Boundary terms in a cluster bound for the extended Hubbard model on a chain with triangles, four-rings and four sites per cell at n = 1/2

Spin-½ electrons move on an infinite one-dimensional lattice with sites A, B, C and D in each cell. Each cell's bonds, with the far end's cell offset in brackets, are of five types:
  α: A–B
  β: B–C, B–D(1)
  γ: C–D
  δ: C–D(1)
  ζ: D–C(1)
Coordination numbers are 1 for A, 3 for B, and 4 for C and D.

  H = Σ_bonds [−t T_ij + V n_i n_j] + Σ_sites U d_i,

with T_ij = Σ_σ (c†_iσ c_jσ + h.c.), n_i = n_i↑ + n_i↓ and d_i = n_i↑ n_i↓. Here t = 1, V = 2 and U = 2. There are n = 1/2 electrons per site, or 2 per cell, and e is the ground-state energy per site.

Take the cluster A0 B0 C0 C1 D1 C2, with sites numbered 1 to 6 in that order. Sites are named by position, so B1 is site B of cell 1. Which equalities between the means of equivalent operators raise its lower bound on e most, starting from equal weights?

Bounds are rounded outwards (lower ones down, upper ones up). Gaps and percentages come from the printed numbers.

Averaging a ground state over the lattice's symmetries keeps its energy and gives equivalent terms equal means. The equivalent sites are C ~ D. So if a cluster operator h has the same total coefficient, for each type of term, as one cell of H − μ Σ n_i, then 4e − 2μ = ⟨h⟩, which is at least the lowest level λ of h over all sectors of particle number and Sᶻ. Each bound has its own best μ, and a cluster's means refer to a mixture of the lowest states of h with the right density. The cluster has the bonds α 12, β 23 25, γ 45, δ 35, ζ 56. Equal weights give
  h = −(T_12 + T_23 + T_25 + T_35 + T_45 + T_56) + 2(d_1 + d_2) + (d_3 + d_4 + d_5 + d_6) + 2(n_1 n_2 + n_2 n_3 + n_2 n_5 + n_3 n_5 + n_4 n_5 + n_5 n_6) − μ[(n_1 + n_2) + 0.5(n_3 + n_4 + n_5 + n_6)],
and e ≥ −0.8399 at μ ≈ 0.38. The largest sector has 400 states. Some of the means that should agree are (uncertified)
  d_3 0.032, d_4 0.019, d_5 0.151, d_6 0.019;
  T_23 0.670, T_25 0.712;
  n_2 n_3 0.068, n_2 n_5 0.140;
  n_3 0.390, n_4 0.372, n_5 0.676, n_6 0.372.

Upper bounds come from trial states. Uncorrelated sites, filled at random so as to minimize just the on-site terms, have energy 0.75. A Hartree–Fock state with no appreciable local spins and about equal densities on equivalent sites gives e ≤ −0.5704. Matrix-product states of bond dimension 16, 40 and 100 give e ≤ −0.5945, −0.6227 and −0.6258. A gap is the distance from a lower bound to −0.6258, relative to the energy 0.75 + 0.6258 = 1.3758 gained over the uncorrelated sites.

If operators F and G are equivalent in the lattice, a multiple of F − G may be added to h, and the best one forces ⟨F⟩ = ⟨G⟩. We write S_i for the spin at i, X_ij = Σ_σ (c†_iσ c_jσ + h.c.) n_i,−σ and S_ij = ½ c†_i σ c_j + h.c. (σ being the Pauli matrices). For the five types of operator whose means disagree most, among simple ones on up to three orbitals, imposing just the most violated relation gives
  n_5 − n_6, with mean 0.304: e ≥ −0.8297;
  n_1 n_5 − n_1 n_3, with mean 0.259: e ≥ −0.8246;
  n_5 T_12 − n_3 T_12, with mean 0.219: e ≥ −0.8279;
  X_54 − X_45, with mean 0.212: e ≥ −0.8184;
  X_56 − X_65, with mean 0.212: e ≥ −0.8184.
Each step below makes such trials and keeps the best, reoptimizing all coefficients. An arrow is a translation, and ~ another symmetry.
step | F | G | their sites | ⟨F⟩, ⟨G⟩ before | both after | lower bound | its rise as a share of the starting gap
1 | X_54 | X_45 | D1 C1 ~ C1 D1 | 0.328, 0.116 | 0.259 | −0.8184 | 10%
2 | T_13 | T_15 | A0 C0 ~ A0 D1 | 0.501, 0.243 | 0.321 | −0.8083 | 4.7%
3 | X_52 | X_32 | D1 B0 ~ C0 B0 | 0.217, 0.075 | 0.155 | −0.7939 | 6.7%
4 | d_5 | d_6 | D1 ~ C2 | 0.071, 0.015 | 0.052 | −0.7848 | 4.3%
5 | T_46 | T_34 | C1 C2 → C0 C1 | 0.902, 0.789 | 0.837 | −0.7830 | 0.8%
6 | n_3 | n_6 | C0 → C2 | 0.461, 0.403 | 0.441 | −0.7819 | 0.5%
7 | S_3·S_15 | S_5·S_13 | C0 A0 D1 ~ D1 A0 C0 | −0.040, −0.061 | −0.050 | −0.7804 | 0.7%
8 | X_31 | X_51 | C0 A0 ~ D1 A0 | 0.083, 0.062 | 0.069 | −0.7797 | 0.3%
9 | X_43 | X_64 | C1 C0 → C2 C1 | 0.189, 0.166 | 0.183 | −0.7794 | 0.1%

At step 3 the largest mismatch, 0.219 between n_5 and n_6, would have gained 0.0073, against 0.0144 for the one kept. Steps 1, 2, 3, 5, 7, 8 and 9 bring in operators that h did not contain. Rounded to three decimals, the final certificate, at μ = 0.509, adds to h
  0.729(X_54 − X_45) + 0.466(T_13 − T_15) + 0.699(X_52 − X_32) + 0.962(d_5 − d_6) + 0.242(T_46 − T_34) + 0.157(n_3 − n_6) + 0.765(S_3·S_15 − S_5·S_13) + 0.227(X_31 − X_51) + 0.095(X_43 − X_64).
With 0, 1, 2, … electrons the lowest levels are about 0.00, −2.83, −4.135, −4.135, −4.136, −4.102, −3.65, −2.96, −1.27, 7.05, 17.40, 33.92, 51.93. The proved minimum gives e ≥ [−4.1365 + 0.509 × 2]/4 ≥ −0.7797. A separate certificate, not shown, has less rounded coefficients, and its own minimum over all particle numbers gives −0.7794.

Optimizing the weights of H's terms imposes 8 relations and gives −0.7829. Whole families, with P_ij = c†_i↑ c†_i↓ c_j↓ c_j↑ + h.c., Y_ij = Σ_σ (c†_iσ c_jσ + h.c.)(n_i,−σ − n_j,−σ)² and R_kij = c†_k↑ c†_k↓ (c_i↓ c_j↑ + c_j↓ c_i↑) + h.c., add to that:
family | more relations | lower bound | share of that gap closed
+ T_ij | 2 | −0.7809 | 1.3%
+ S_k·S_ij | 5 | −0.7814 | 1.0%
+ R_kij | 5 | −0.7816 | 0.8%
+ P_ij | 3 | −0.7819 | 0.6%
+ X_ij | 9 | −0.7819 | 0.6%
+ n_i d_j | 9 | −0.7822 | 0.4%
+ n_k S_i·S_j | 5 | −0.7822 | 0.4%
+ d_k T_ij | 5 | −0.7824 | 0.3%
+ n_i n_j | 2 | −0.7825 | 0.3%
+ n_k T_ij | 5 | −0.7825 | 0.3%
+ n_k n_i n_j | 1 | −0.7826 | 0.2%
+ Y_ij | 3 | −0.7826 | 0.2%
+ S_i·S_j | 3 | −0.7827 | 0.1%
+ the families on up to two orbitals together | 34 | −0.7779 | 3.2%
+ the families on up to three orbitals together | 65 | −0.7773 | 3.6%
The first eight families' largest mismatches at the optimized weights are T_46 0.889 against T_34 0.818; S_3·S_15 −0.044 against S_5·S_13 −0.055; R_315 0.074 against R_513 0.059; P_46 0.100 against P_34 0.086; X_51 0.073 against X_31 0.062; n_5 d_1 0.004 against n_3 d_1 0.002; n_3 S_1·S_5 0.004 against n_5 S_1·S_3 −0.004; d_3 T_12 0.026 against d_5 T_12 0.023.
The families d_i d_j and d_k S_i·S_j, with eight relations in all, gain next to nothing alone and have no row. The last row took 2 s from a warm start, and the nine chosen relations reach 97% of its gain over their starting point.

The gap 0.1515 of the best bound splits among the terms of H by the difference of their uncertified means:
term | coefficient per site | mean in the bound | in the best trial state | part of the gap
d_i on A | 0.5 | 0.0116 | 0.0330 | 0.011
d_i on B | 0.5 | 0.0385 | 0.1217 | 0.042
d_i on C and D | 1 | 0.0510 | 0.0283 | −0.023
T_ij on α bonds | −0.25 | 0.8308 | 1.1655 | −0.084
n_i n_j on α bonds | 0.5 | 0.1153 | 0.1646 | 0.025
T_ij on β bonds | −0.5 | 0.6360 | 0.8530 | −0.109
n_i n_j on β bonds | 1 | 0.0958 | 0.1244 | 0.029
T_ij on γ bonds | −0.25 | 0.8551 | 0.3747 | 0.120
n_i n_j on γ bonds | 0.5 | 0.1037 | 0.0870 | −0.008
T_ij on δ bonds | −0.25 | 0.8927 | 0.6482 | 0.061
n_i n_j on δ bonds | 0.5 | 0.1033 | 0.0625 | −0.020
T_ij on ζ bonds | −0.25 | 0.8002 | 0.3386 | 0.115
n_i n_j on ζ bonds | 0.5 | 0.1047 | 0.0906 | −0.007

Result: −0.7773 ≤ e ≤ −0.6258, a gap of 11%. The lower bound comes from adding the families on up to three orbitals together, by a separate certificate that is not shown. The best mean-field energy found, −0.5704, is too high by 0.0554 to 0.2069.